Young-diagram inequalities for the SU(3) chain of linked squares

For each n ∈ ℤ, the sites aₙ, bₙ, cₙ and dₙ have three states (colours), P swaps two sites, and

H = Σₙ [P(aₙ, bₙ) + P(aₙ, cₙ) + P(bₙ, dₙ) + P(cₙ, dₙ) + 2 P(dₙ, aₙ₊₁)].

Bound the ground-state energy per cell, e, in exact rationals.

Bounds and percentage ranges are rounded outwards (lower ends down, upper ends up), but values after ≈ are rounded to the nearest. The gap and percentages come from the printed bounds.

Averaged over n, let x = ⟨P(aₙ, bₙ) + P(aₙ, cₙ) + P(bₙ, dₙ) + P(cₙ, dₙ)⟩/4 and y = ⟨P(dₙ, aₙ₊₁)⟩, so that e = 4x + 2y. A block here is two groups of sites, with one coupling inside each and one between them. The sum P(A) of all swaps in a group equals Σ(column − row) over the boxes of its Young diagram, which has at most three rows and is written by row lengths. The swaps across are P(A; B) = P(A ∪ B) − P(A) − P(B), and α⊗β → γ gives the diagrams of A, B and A ∪ B. A block's lowest level, averaged over its images under the lattice's symmetries, is a linear inequality on the means, and a linear program combines these.

Single bonds give x ≥ −1 and y ≥ −1, so e ≥ −4 − 2 = −6. Such blocks of three gain nothing in x and y alone.

Blocks of four sites:
- P(a₁, d₁; b₁, c₁) is least for [11]⊗[2] → [211], at −2 + 1 − 1 = −2, tied with [2]⊗[11] → [211] and [2]⊗[2] → [22], so x ≥ −1/2 (the last optimum had −1).
Then e = 4x + 2y ≥ −2 − 2 = −4. An optimal point is x = −1/2, y = −1. Such blocks of five or six gain nothing in x and y alone.

Bring in the uncoupled p = ⟨P(bₙ, cₙ)⟩, q = ⟨P(bₙ, aₙ₊₁) + P(cₙ, aₙ₊₁) + P(dₙ, bₙ₊₁) + P(dₙ, cₙ₊₁)⟩/4, r = ⟨P(bₙ, cₙ₊₁) + P(cₙ, bₙ₊₁)⟩/2 and t = ⟨P(bₙ, bₙ₊₁) + P(cₙ, cₙ₊₁)⟩/2, which must cancel in the end:
- 3P(b₁, c₁, a₂; d₁) − P(b₁, c₁, a₂) is least for [21]⊗[1] → [211], at 3(−2 − 0) − 0 = −6, tied with [3]⊗[1] → [31], so 6x + 3y − p − 2q ≥ −6.
- 4P(b₁, c₁, b₂, c₂; d₁, a₂) + P(b₁, c₁, b₂, c₂) + 7P(d₁, a₂) is least for [211]⊗[11] → [222], at 4(−3 + 2 + 1) + (−2) + 7×(−1) = −9, tied with [22]⊗[2] → [222], [31]⊗[11] → [321] and [4]⊗[11] → [411], so 16x + 7y + 2p + 16q + 2r + 2t ≥ −9.
- 2P(c₁, a₂; d₁) − P(c₁, a₂) is least for [11]⊗[1] → [111], at 2(−3 + 1) − (−1) = −3, tied with [2]⊗[1] → [21], so 2x + 2y − q ≥ −3.
- −2P(b₁, c₁; b₂) + P(b₁, c₁) is least for [11]⊗[1] → [21], at −2(0 + 1) + (−1) = −3, tied with [2]⊗[1] → [3], so p − 2r − 2t ≥ −3.
Then e = x + (1/6)(6x + 3y − p − 2q) + (1/18)(16x + 7y + 2p + 16q + 2r + 2t) + (5/9)(2x + 2y − q) + (1/18)(p − 2r − 2t) ≥ −1/2 − 1 − 1/2 − 5/3 − 1/6 = −23/6 ≈ −3.8333. An optimal point is x = −1/2, y = −11/12, p = −1/12, q = 1/6, r = 1, t = 11/24.

All two-group blocks of up to six among seven consecutive sites (ordered a₁, b₁, c₁, d₁, a₂, …), with 11 unknowns, stay at −23/6. The uncoupled p, q, r and t were picked with hindsight, by trying subsets of the means in this program's certificate.

From above, take products of antisymmetrized blocks. A swap is −1 inside one, and between blocks its mean is the chance of equal colours. Periods of 1, 2 and 3 cells were searched.
- Single sites, repeated every cell: give colour 1 to a₁, colour 2 to b₁, c₁ and colour 3 to d₁. Then x = 0 and y = 0, so e ≤ 0.
- Pairs, repeated every cell: antisymmetrize d₁a₂ in colours {1, 2}; give colour 3 to b₁, c₁. Then x = 0 and y = −1, so e ≤ −2.
- Up to three sites, repeated every three cells: antisymmetrize a₁b₁c₁ in a singlet, d₁a₂b₂ in a singlet, c₂d₂a₃ in a singlet and b₃c₃d₃ in a singlet. Then x = (−6×1 + 6×1/3)/12 = −1/3 and y = (−2×1 + 1/3)/3 = −5/9, so e ≤ −22/9 ≈ −2.4444.

Numerically, weighted clusters of 9 sites certify e ≥ −3.363 (0.8 s for the best cluster tried), and a matrix-product state of bond dimension 32 certifies e ≤ −3.285 (1 s). The gap between the rational bounds −23/6 and −22/9 is 1.39, about 26% of the best upper bound's depth below the infinite-temperature energy of 2. By the numerical bounds, the rational lower bound's own error is 33 to 40% of that gap.

The matrix-product state has x = −0.385, y = −0.872, p = 1.000, q = −0.041, r = 0.782 and t = 0.782 (uncertified). Its excess over −23/6 is the sum of each inequality's slack times its multiplier:

inequality | slack | multiplier | product
x ≥ −1/2 | 0.115 | 1 | 0.115
6x + 3y − p − 2q ≥ −6 | 0.156 | 1/6 | 0.026
16x + 7y + 2p + 16q + 2r + 2t ≥ −9 | 1.208 | 1/18 | 0.067
2x + 2y − q ≥ −3 | 0.527 | 5/9 | 0.293
p − 2r − 2t ≥ −3 | 0.872 | 1/18 | 0.048

These products, from the rounded means, add up to 0.549.